Bottom of the lowest band, from local energies, in a hexagonal lattice with space group P6mm

A particle in the infinite continuum has H = −∇² + V, where

V = 0.1 C₁ − 0.05 C₂
C₁ = cos z
C₂ = [cos x + cos y + cos(x − y)] sin z

The coordinates are the phases bᵢ·r of the cell's reciprocal basis, so ∇² = ∂x² + ∂x∂y + ∂y² + 0.25∂z², with energies in units of ħ²b₁²/2m. Reciprocal vectors G = (h, j, l) have integer entries, and |G|² = h² + hj + j² + 0.25l². Bound the least energy E₀, which is measured from V's mean.

Bounds are rounded outwards (lower ones down, upper ones up). Percentages come from the printed numbers.

Term by term V ≥ −(0.1×1 + 0.05×3) = −0.25, and subdividing the cell proves V ≥ v = −0.181. To improve on E₀ ≥ −0.181, write H = (∇ + ∇S)†·(∇ + ∇S) + ε, with S real and periodic. Here ε = V + ∇²S − |∇S|² is the local energy of exp(−S). The first term is nonnegative and annihilates exp(−S), so min ε ≤ E₀ ≤ max ε (Barta).

Build S from C₁ and C₂. Each symmetrized wave C below has −∇²C = tC, so its coefficient in ∇Cᵢ·∇Cⱼ is that in CᵢCⱼ times (tᵢ + tⱼ − t)/2.

wave | t | size at most
C₁ | 0.25 | 1
C₂ | 1.25 | 3
C₃ = cos x + cos y + cos(x − y) | 1 | 3
C₄ = cos 2z | 1 | 1
C₅ = [cos x + cos y + cos(x − y)] cos 2z | 2 | 3
C₆ = [cos x + cos y + cos(x − y)] sin 2z | 2 | 3
C₇ = cos(2x − y) + cos(x − 2y) + cos(x + y) | 3 | 3
C₈ = cos 2x + cos 2y + cos(2x − 2y) | 4 | 3
C₉ = [cos(2x − y) + cos(x − 2y) + cos(x + y)] cos 2z | 4 | 3
C₁₀ = [cos 2x + cos 2y + cos(2x − 2y)] cos 2z | 5 | 3

C₁² = 1/2 + (1/2) C₄, so |∇C₁|² = 1/8 − (1/8) C₄
C₁C₂ = (1/2) C₆, so ∇C₁·∇C₂ = −(1/8) C₆
C₂² = 3/4 + (1/2) C₃ − (3/4) C₄ − (1/2) C₅ + (1/2) C₇ + (1/4) C₈ − (1/2) C₉ − (1/4) C₁₀, so |∇C₂|² = 15/16 + (3/8) C₃ − (9/16) C₄ − (1/8) C₅ − (1/8) C₇ − (3/16) C₈ + (3/8) C₉ + (5/16) C₁₀

For S = s₁C₁ + s₂C₂, ε has mean −0.125 s₁² − 0.9375 s₂², and its terms include C₁ times 0.1 − 0.25 s₁ and C₂ times −0.05 − 1.25 s₂.

The coefficients 0.4 and −0.04 would make ∇²S cancel V. Taking just that, S = 0.4 C₁ − 0.04 C₂ gives
ε = −0.0215 − 0.0006 C₃ + 0.0209 C₄ + 0.0002 C₅ − 0.004 C₆ + 0.0002 C₇ + 0.0003 C₈ − 0.0006 C₉ − 0.0005 C₁₀.
The waves add up to at most 0.04010 in size, so E₀ ≥ −0.0616.

Tuned for the true minimum, S = 0.31 C₁ − 0.038 C₂ gives
ε = −0.01336625 + 0.0225 C₁ − 0.0025 C₂ − 0.0005415 C₃ + 0.01282475 C₄ + 0.0001805 C₅ − 0.002945 C₆ + 0.0001805 C₇ + 0.00027075 C₈ − 0.0005415 C₉ − 0.00045125 C₁₀.
At (0, 0, π/2), ε ≈ −0.0315, and subdivision proves −0.0336 ≤ ε ≤ 0.024 everywhere.

Since min ε is concave in S, it can be maximized numerically, and then proved by subdivision. The listed waves join S in order of their terms' sizes in the last ε above. The shortfall is measured from the upper end of −0.0201764 ≤ E₀ ≤ −0.0201763, which Ritz's method and a Schur complement give in 882 fully symmetric functions (the ground state is positive, so it has that symmetry).

waves in S | rounded coefficients of C₁, C₂ | E₀ ≥ | relative shortfall | time
C₁ and C₂ | 0.30, −0.038 | −0.0334 | 66% | 0.1 s
+ C₄, C₆ | 0.37, −0.040 | −0.0251 | 24% | 0.1 s
+ C₃, C₉, C₁₀ | 0.37, −0.039 | −0.0232 | 15% | 1.1 s
+ C₅, C₇, C₈ | 0.37, −0.040 | −0.0227 | 13% | 0.5 s
+ 10 more from the previous row's ε | 0.38, −0.040 | −0.02069 | 2.5% | 0.6 s
+ 20 more from the previous row's ε | 0.38, −0.040 | −0.020255 | 0.39% | 1.4 s

Second-order perturbation theory gives −0.1²×(1/2)/0.25 − 0.05²×(3/4)/1.25 ≈ −0.02150, which is provably too low, by about 6.6% of |E₀|.

Scale V by λ, and compare the first row's bound and relative shortfall with those of the Schur complement on the 8 functions of least t, which lowers λV among the rest to a floor proved afresh for each λ. Barta's bounds use the unrounded coefficients.

λ | E₀ at most | floor of λV | rounded coefficients in S | Barta | Schur
0.25 | −0.0013378758 | −0.0451 | 0.096, −0.0099 | −0.00274 (105%) | −0.0013378810 (0.00039%)
1 | −0.0201763 | −0.181 | 0.30, −0.038 | −0.0334 (66%) | −0.0201809 (0.023%)
4 | −0.2104 | −0.722 | 0.72, −0.13 | −0.265 (26%) | −0.2123 (0.90%)
16 | −1.32 | −2.89 | 1.4, −0.39 | −1.60 (21%) | −1.73 (31%)

Barta's bound is the higher only at λ = 16.